Pairing of 32 active neutrons in orbits of a spherical Nilsson potential: quasi-spin bounds

Above a frozen core, the model keeps five levels (2p3/2, 0i13/2, 1f5/2, 2p1/2, 1g9/2) at ε = 0, 0.1, 0.8, 1.5, 4.8 MeV, with room for Ω = 2, 7, 3, 1, 5 time-reversed pairs. All 32 neutrons are paired (seniority 0). With p_j pairs in level j, and S₊ = Σ S_j₊ creating a pair in any state,
H = 0.2 p₂ + 1.6 p₃ + 3 p₄ + 9.6 p₅ − G S₊S₋, G = 0.25 MeV.
Bound the lowest energy E in this sector.

Bounds are rounded outwards (lower ones down, upper ones up), and the terms that go into them to the safe side. Gaps come from the printed numbers, unless stated otherwise.

The levels are quasi-spins 1, 7/2, 3/2, 1/2, 5/2, with S_j₊S_j₋ = p_j(Ω_j − p_j + 1). The Fermi sea p = (2, 7, 3, 1, 3) gives E ≤ 38 − 0.25·(2·1 + 7·1 + 3·1 + 1·1 + 3·3) = 32.5. The total quasi-spin is ≤ 9, so its Casimir gives S₊S₋ ≤ 16·3 = 48 and E ≥ 38 − 0.25·48 = 26. The state φ that attains 48 fills each level to 8/9, and has energy (8/9)·57.2 − 12 ≤ 38.845.

Hole pairs as bosons. The full levels have Σ 2ε_jΩ_j = 57.2, and S₊S₋ = S₋S₊ + 14. Since Ω_j − p_j ≥ S_j₋S_j₊/Ω_j, Cauchy–Schwarz shows that each of the 2 missing pairs takes away at most z, for any z > 9.6 with G Σ Ω_j/(z − 2ε_j) ≤ 1. At z = 11.4021 that sum is 0.25·(2/11.4021 + 7/11.2021 + 3/9.8021 + 1/8.4021 + 5/1.8021) < 1, so E ≥ 57.2 − 3.5 − 2·11.4021 ≥ 30.895.

Two-level pieces. Write H as a sum of four pieces, each with one step of the spectrum and a share of G, so that E is at least the sum of their minima. With q pairs above level k, a piece is tridiagonal in q, for two quasi-spins that Perron–Frobenius makes maximal.
k | piece | quasi-spins | q | lowest ≥
1 | 0.2 q − 0.00025 S₊S₋ | 1, 8 | 14 to 16 | 2.7889
2 | 1.4 q − 0.00775 S₊S₋ | 9/2, 9/2 | 7 to 9 | 9.5612
3 | 1.4 q − 0.03525 S₊S₋ | 6, 3 | 4 to 6 | 4.6275
4 | 6.6 q − 0.20675 S₊S₋ | 13/2, 5/2 | 3 to 5 | 14.3542
Piece 1 has diagonal (2.789, 2.992, 3.196) and off-diagonal −0.00025·(√60, √32). Shifted by −2.7889, its pivots are 0.000100, 0.166, 0.41 > 0.
Piece 2 has diagonal (9.5675, 10.952, 12.3675) and off-diagonal −0.00775·(12, 12). Shifted by −9.5612, its pivots are 0.00630, 0.0179, 2.3 > 0.
Piece 3 has diagonal (4.754, 5.872, 7.131) and off-diagonal −0.03525·(√120, √132). Shifted by −4.6275, its pivots are 0.127, 0.0658, 0.010 > 0.
Summing all four, E ≥ 31.331.

Barta. No off-diagonal element of H is positive, so E is at least the least local energy Hψ/ψ of any ψ > 0. With the amplitude Π x_j^p_j on each placement of the 16 pairs, Hψ/ψ = Σ 2ε_j p_j − G[16 + (Σ p_j/x_j)(Σ (Ω_j − p_j) x_j)]. For x = 1, 0.9825, 0.8597, 0.7374, 0.158, the five lowest of the 14 fillings p and the highest are
(2, 5, 3, 1, 5): 56.8 − 0.25·(16 + 43.5804·1.965) ≥ 31.391
(1, 6, 3, 1, 5): 57 − 0.25·(16 + 43.5982·1.9825) ≥ 31.391
(2, 7, 1, 1, 5): 54 − 0.25·(16 + 43.2896·1.7194) ≥ 31.391
(0, 7, 3, 1, 5): 57.2 − 0.25·(16 + 43.616·2) ≥ 31.392
(2, 7, 2, 0, 5): 52.6 − 0.25·(16 + 43.0967·1.5971) ≥ 31.392
(1, 7, 3, 1, 4): 47.6 − 0.25·(16 + 38.2869·1.158) ≥ 32.515
So E ≥ 31.391.

Cauchy–Schwarz. Here the hole ordering S₊S₋ = S₋S₊ + 14 does better. With weights w = 0.0467, 0.1664, 0.0823, 0.0324, 0.6722 of sum 1, S₋S₊ ≤ Σ S_j₋S_j₊/w_j, so H ≥ Σ f_j(p_j) − 3.5 with convex f_j:
f₁ = −(0.25/0.0467)(p + 1)(2 − p), increments 0, 10.707
f₂ = 0.2 p − (0.25/0.1664)(p + 1)(7 − p), increments −7.312, −4.307, −1.302, 1.702, 4.707, 7.712, 10.717
f₃ = 1.6 p − (0.25/0.0823)(p + 1)(3 − p), increments −1.438, 4.638, 10.713
f₄ = 3 p − (0.25/0.0324)(p + 1)(1 − p), increments 10.716
f₅ = 9.6 p − (0.25/0.6722)(p + 1)(5 − p), increments 8.484, 9.228, 9.972, 10.716, 11.460
The 16 smallest increments end at 10.716 (next: 10.717) and give p = (2, 6, 3, 1, 4), so E ≥ 0 − 9.3169 + 4.8 + 3 + 36.5404 − 3.5 ≥ 31.5235.

The projected BCS state (S₁₊ + 0.98 S₂₊ + 0.85 S₃₊ + 0.72 S₄₊ + 0.14 S₅₊)¹⁶|0⟩/16! has a squared norm of about 1.28×10⁻⁵, the t¹⁶ coefficient of (1 + t)² (1 + 0.9604 t)⁷ (1 + 0.7225 t)³ (1 + 0.5184 t) (1 + 0.0196 t)⁵. It has ⟨p⟩ ≈ 1.98, 6.93, 2.96, 0.983, 3.14 and, from unrounded values, Σ 2ε_j⟨p_j⟩ ≤ 39.1973 and ⟨S₊S₋⟩ ≥ 30.63537, so E ≤ 39.1973 − 0.25·30.63537 ≤ 31.5385. Barta's least and greatest local energies Hψ/ψ for a converged ψ > 0 (14 components, 10 ms) give 31.5371 ≤ E ≤ 31.5372, with ⟨p⟩ ≈ 1.98, 6.94, 2.96, 0.983, 3.13. That upper bound is a gain of 0.9628 MeV on the sea, of which this projected state misses 0.14%.

The column G = 0.25 gives the gap from each lower bound above to 31.5372, as a share of that gain. The other two use their own gains, and retuned, unrounded bounds.
method | G = 0.0625 | G = 0.25 | G = 1 | time
Casimir | 3174% | 575% | 72% | <1 ms
bosons | 275% | 67% | 14% | 0.1 s
two-level pieces | 36% | 21% | 1.7% | 0.1 s
Barta | 23% | 15% | 1.0% | 30 ms
Cauchy–Schwarz | 0.036% | 1.4% | 14% | 40 ms